Weighted cluster bounds for the t–J model on the stub chain at n = 1/2

Spin-½ electrons move on an infinite one-dimensional lattice with sites A, B and C in each cell, and the operators c are projected so that no site is doubly occupied. Each cell's bonds, with the far end's cell offset in brackets, are of two types:
  α (backbone): A–B, B–A(1), with t = 1, J = 0.4
  β (stubs): A–C, with t = 0.5, J = 0.1
Coordination numbers are 3 for A, 2 for B, and 1 for C.

  H = Σ_bonds [−t T_ij + J(S_i·S_j − (1/4) n_i n_j)],

with T_ij = Σ_σ (c†_iσ c_jσ + h.c.), n_i = n_i↑ + n_i↓ and S_i the spin at i. There are n = 1/2 electrons per site, or 3/2 per cell, and e is the ground-state energy per site. How well do clusters of 2 to 10 sites bound e from below?

Bounds are rounded outwards (lower ones down, upper ones up). Unless stated otherwise, gaps and percentages come from the printed numbers.

Single bonds. First write H as a sum of two-site operators h.
  α, 2 per cell (1 = A, 2 = B): h = −T_12 + 0.4 S_1·S_2 − 0.1 n_1 n_2. With N = 0 to 2 electrons the lowest levels are 0, −1 and −0.4.
  β, 1 per cell (1 = A, 2 = C): h = −0.5 T_12 + 0.1 S_1·S_2 − 0.025 n_1 n_2. The levels are 0, −0.5 and −0.1.
The minima add, so e ≥ [2 × (−1) − 0.5]/3 ≥ −0.8334.

Upper bounds come from trial states. Uncorrelated sites, filled at random, have energy −0.01875. A Fermi sea with one fixed spin direction on each site (a net spin of 0.25 per site) gives e ≤ −0.4676. Matrix-product states of bond dimension 16, 40 and 100 give e ≤ −0.5288, −0.5306 and −0.5310. A gap is the distance from a lower bound to −0.5310, relative to the energy −0.01875 + 0.5310 ≈ 0.5123 gained over the uncorrelated sites.

Anderson's clusters. Averaging a ground state over the lattice's symmetries keeps its energy and gives equivalent terms equal means. So if a cluster operator h has the same total coefficient, for each type of term, as one cell of H − μ Σ n_i, then 3e − 1.5μ = ⟨h⟩, which is at least the lowest level λ of h over all sectors of particle number and Sᶻ. Each bound has its own best μ, and a cluster's means refer to a mixture of the lowest states of h with the right density. The table gives the lower bound on e when each total is shared equally, and when the shares are optimized. Sites are named by position, so B1 is site B of cell 1.
row | sites | shape | bonds | largest sector | equal weights | optimized | gap | seconds
(a) | A0 B0 C0 | path | 1α 1β | 6 | −0.7009 | −0.7009 | 33% | <0.1
(b) | B0 A1 B1 C1 | star | 2α 1β | 12 | −0.6128 | −0.6128 | 16% | <0.1
(c) | A0 B0 A1 B1 C1 | tree | 3α 1β | 30 | −0.5884 | −0.5692 | 7.5% | 0.1
(d) | A0 B0 A1 B1 C1 A2 | tree | 4α 1β | 90 | −0.6046 | −0.5610 | 5.9% | 0.1
(e) | A0 B0 A1 B1 C1 A2 B2 | tree | 5α 1β | 210 | −0.5910 | −0.5570 | 5.1% | 0.5
(f) | B0 A1 B1 C1 A2 B2 C2 | tree | 4α 2β | 210 | −0.5660 | −0.5549 | 4.7% | 0.2
(g) | B0 A1 B1 A2 B2 C2 A3 B3 | tree | 6α 1β | 560 | −0.5853 | −0.5553 | 4.7% | 0.6
(h) | A0 B0 A1 B1 C1 A2 B2 C2 | tree | 5α 2β | 560 | −0.5739 | −0.5513 | 4.0% | 0.9
(i) | A0 B0 A1 B1 A2 B2 C2 A3 B3 | tree | 7α 1β | 1680 | −0.5911 | −0.5542 | 4.5% | 4
(j) | A0 B0 A1 B1 C1 A2 B2 C2 A3 | tree | 6α 2β | 1680 | −0.5714 | −0.5460 | 2.9% | 1
(k) | A0 B0 A1 B1 A2 B2 C2 A3 B3 A4 | tree | 8α 1β | 4200 | −0.5985 | −0.5534 | 4.4% | 6
(l) | B0 A1 B1 C1 A2 B2 C2 A3 B3 C3 | tree | 6α 3β | 4200 | −0.5566 | −0.5437 | 2.5% | 7
With equal weights (d), (e), (g), (h), (i), (j) and (k) each lose to some smaller cluster. Optimized, (f) with 7 sites beats every equal-weight row.

Number the sites as listed, from 1. Row (c) has bonds α 12 23 34, β 35. Its optimized weights, at μ = −0.03, round to
  h = −0.45 T_12 − 0.94 T_23 − 0.61 T_34 − 0.5 T_35 + 0.4 S_1·S_2 + 0.36 S_2·S_3 + 0.04 S_3·S_4 + 0.1 S_3·S_5 − 0.13 n_1 n_2 − 0.12 n_2 n_3 + 0.05 n_3 n_4 − 0.025 n_3 n_5 + 0.11 n_1 − 0.08 n_3 + 0.14 n_2 − 0.11 n_4 + 0.03 n_5.
With 0, 1, 2, … electrons the lowest levels are about 0.00, −1.28, −1.666, −1.660, −1.52, −0.58. The proved minimum gives e ≥ [−1.6656 − 0.03 × 1.5]/3 = −0.5702. A separate certificate, not shown, has less rounded coefficients, and its own minimum over all particle numbers gives −0.5692.

Row (d) has bonds α 12 23 34 46, β 35. Its optimized weights, at μ = 0.03, round to
  h = −0.49(T_12 + T_46)/2 − 1.51(T_23 + T_34)/2 − 0.5 T_35 + 0.41(S_1·S_2 + S_4·S_6)/2 + 0.39(S_2·S_3 + S_3·S_4)/2 + 0.1 S_3·S_5 − 0.16(n_1 n_2 + n_4 n_6)/2 − 0.04(n_2 n_3 + n_3 n_4)/2 − 0.025 n_3 n_5 + 0.05(n_1 + n_6)/2 − 0.08 n_3 − 0.03(n_2 + n_4)/2 − 0.03 n_5.
The levels are about 0.00, −1.25, −1.63, −1.728, −1.727, −1.65, −0.75. The proved minimum gives e ≥ [−1.7279 + 0.03 × 1.5]/3 ≥ −0.5610.

Row (j) has bonds α 12 23 34 46 67 79, β 35 68. In its certificate, at μ = −0.05, h is the sum over rows of the coefficient times the average of the operators.
operators | equal share | mean at equal shares (uncertified) | optimized coefficient, rounded
T_ij on α bonds, total −2:
  T_12, T_79 | 1/3 | 0.85 | −0.21
  T_23, T_67 | 1/3 | 0.47 | −0.68
  T_34, T_46 | 1/3 | 0.56 | −1.11
S_i·S_j on α bonds, total 0.8:
  S_1·S_2, S_7·S_9 | 1/3 | −0.04 | 0.16
  S_2·S_3, S_6·S_7 | 1/3 | −0.12 | 0.11
  S_3·S_4, S_4·S_6 | 1/3 | −0.09 | 0.53
n_i n_j on α bonds, total −0.2:
  n_1 n_2, n_7 n_9 | 1/3 | 0.09 | −0.04
  n_2 n_3, n_6 n_7 | 1/3 | 0.25 | 0.02
  n_3 n_4, n_4 n_6 | 1/3 | 0.23 | −0.18
n_i on A, total 0.05:
  n_1, n_9 | 1/2 | 0.50 | 0.03
  n_3, n_6 | 1/2 | 0.55 | 0.02
n_i on B, total 0.05:
  n_2, n_7 | 2/3 | 0.53 | −0.05
  n_4 | 1/3 | 0.55 | 0.1
The terms that leave no choice add −0.5(T_35 + T_68)/2 + 0.1(S_3·S_5 + S_6·S_8)/2 − 0.025(n_3 n_5 + n_6 n_8)/2 + 0.05(n_5 + n_8)/2.
The levels are about 0.00, −0.85, −1.34, −1.49, −1.563, −1.563, −1.528, −1.44, −1.15, −0.50. The proved minimum gives e ≥ [−1.5632 − 0.05 × 1.5]/3 ≥ −0.5461. A separate certificate with less rounded coefficients gives −0.5460. Equal weights let ⟨T_12⟩ exceed ⟨T_23⟩ by 0.38, and the optimum brings both to about 0.61.

Reweighting (j) gains 0.0254, or 63% of its gap at equal weights. By the unrounded bounds of separate runs, reweighting only T_ij gives 90% of that gain, only n_i n_j gives 33%, only S_i·S_j gives 16% and only n_i gives 3%. Reweighting all but T_ij gives 80%, all but n_i n_j gives over 99%, all but S_i·S_j gives 95% and all but n_i gives over 99%.

The gap 0.0150 of (j) splits among the terms of H by the difference of their uncertified means:
term | coefficient per site | mean in the bound | in the best trial state | part of the gap
T_ij on α bonds | −2/3 | 0.60584 | 0.58755 | 0.0122
T_ij on β bonds | −1/6 | 0.58611 | 0.57881 | 0.0012
S_i·S_j on α bonds | 4/15 | −0.09626 | −0.09056 | 0.0015
n_i n_j on α bonds | −1/15 | 0.21656 | 0.22140 | −0.0003
S_i·S_j on β bonds | 1/30 | −0.08910 | −0.08029 | 0.0003
n_i n_j on β bonds | −1/120 | 0.15695 | 0.15802 | −0.000009
These approximate parts add up to 0.0149.

Result: −0.5437 ≤ e ≤ −0.5310, a gap of 2.5%. The lower bound comes from row (l), by a separate certificate that is not shown. The best mean-field energy found, −0.4676, is too high by 0.0634 to 0.0761.